The mass polarization in the lowest ²S level of Fe²³⁺, from bounds on energies

Fe²³⁺ has three electrons around a clamped point nucleus of charge Z = 26. In the continuum, H = Σᵢ(pᵢ²/2 − 26/rᵢ) + Σᵢ<ⱼ 1/rᵢⱼ hartree. The sector ²S has spin 1/2, L = 0 and even parity, with multiplets at E₁ ≤ E₂ ≤ …. Enclose the mean of A = Σᵢ<ⱼ pᵢ·pⱼ in the exact state at E₁.

Bounds, including those on the percentage change in the shift, are rounded outwards (lower ones down, upper ones up). Widths and that change come from the printed bounds.

Let E(s) be the lowest ²S level of H + sA. Using the exact state as a trial function for it gives E(s) ≤ E₁ + s⟨A⟩. So an upper bound on E₁ and a lower bound on E(s) confine ⟨A⟩, from below if s > 0 and from above if s < 0. With 300 Gaussians exp(−Σ aᵢⱼ rᵢ·rⱼ), projected on ²S, E₁ ≤ −734.315910. That state has ⟨A⟩ = 3.869, which isn't a bound. A separate calculation gives E₁ ≥ −734.317 and E₂ ≥ −692.589.

With T the kinetic energy, (Σpᵢ)² ≥ 0 gives A ≥ −T, and Σ(pᵢ − pⱼ)² ≥ 0 gives A ≤ 2T. The virial theorem has ⟨T⟩ = −E₁, so for free −734.317 ≤ ⟨A⟩ ≤ 1468.634.

Temple's inequality for H + sA needs a lower bound ρ on its second level. The kinetic energy T + sA is at least (1 − s)T for s > 0, and (1 − 2|s|)T for s < 0. By dilation, −692.589 divided by the same factor will do. It sinks to −734.315910 at s = 0.057 and s = −0.028, which limits the steps. We reoptimize the Gaussians for each s, and use the form of the inequality that weights the residual by inverse kinetic energy, in ball arithmetic. The sixth column is the width of E(s)'s enclosure divided by the size of s.
s | ρ | E(s) ≤ | E(s) ≥ | ⟨A⟩ | width per step | seconds
−0.01 | −706.724 | −734.374729 | −734.375818 | ≤ 6.00 | 0.11 | 14
−0.003 | −696.770 | −734.329327 | −734.330206 | ≤ 4.766 | 0.29 | 13
−0.001 | −693.977 | −734.319982 | −734.320746 | ≤ 4.836 | 0.76 | 13
−0.0003 | −693.005 | −734.317090 | −734.317864 | ≤ 6.52 | 2.6 | 13
0.0003 | −692.797 | −734.314769 | −734.315509 | ≥ 1.33 | 2.5 | 14
0.001 | −693.283 | −734.312246 | −734.312860 | ≥ 3.050 | 0.61 | 15
0.003 | −694.674 | −734.306109 | −734.306911 | ≥ 2.999 | 0.27 | 13
0.01 | −699.585 | −734.297263 | −734.298171 | ≥ 1.77 | 0.091 | 15

The best steps are 0.001 and −0.003, so 3.050 ≤ ⟨A⟩ ≤ 4.766, a width of 0.23% of the kinetic energy. At s = 0 the same inequality gives E₁ ≥ −734.316703, a width of only 7.9×10⁻⁴. The upper bounds at s = 0 and ±0.01 bend as −200s², so a step costs about 200|s| + 7.9×10⁻⁴/|s|. That is least at |s| = 0.0020, where the two sides add up to 1.6, against the actual 1.7.

To first order a nucleus of mass M shifts the level by ⟨(Σpᵢ)²⟩/2M = (−E₁ + ⟨A⟩)/M. With −734.316703 ≤ E₁ ≤ −734.315910, the numerator lies in [737.3, 739.1]. In this level, 1s²2s at large Z, the momenta are proved to be parallel on average, which adds 0.41 to 0.65% to the shift that reduced masses alone would give.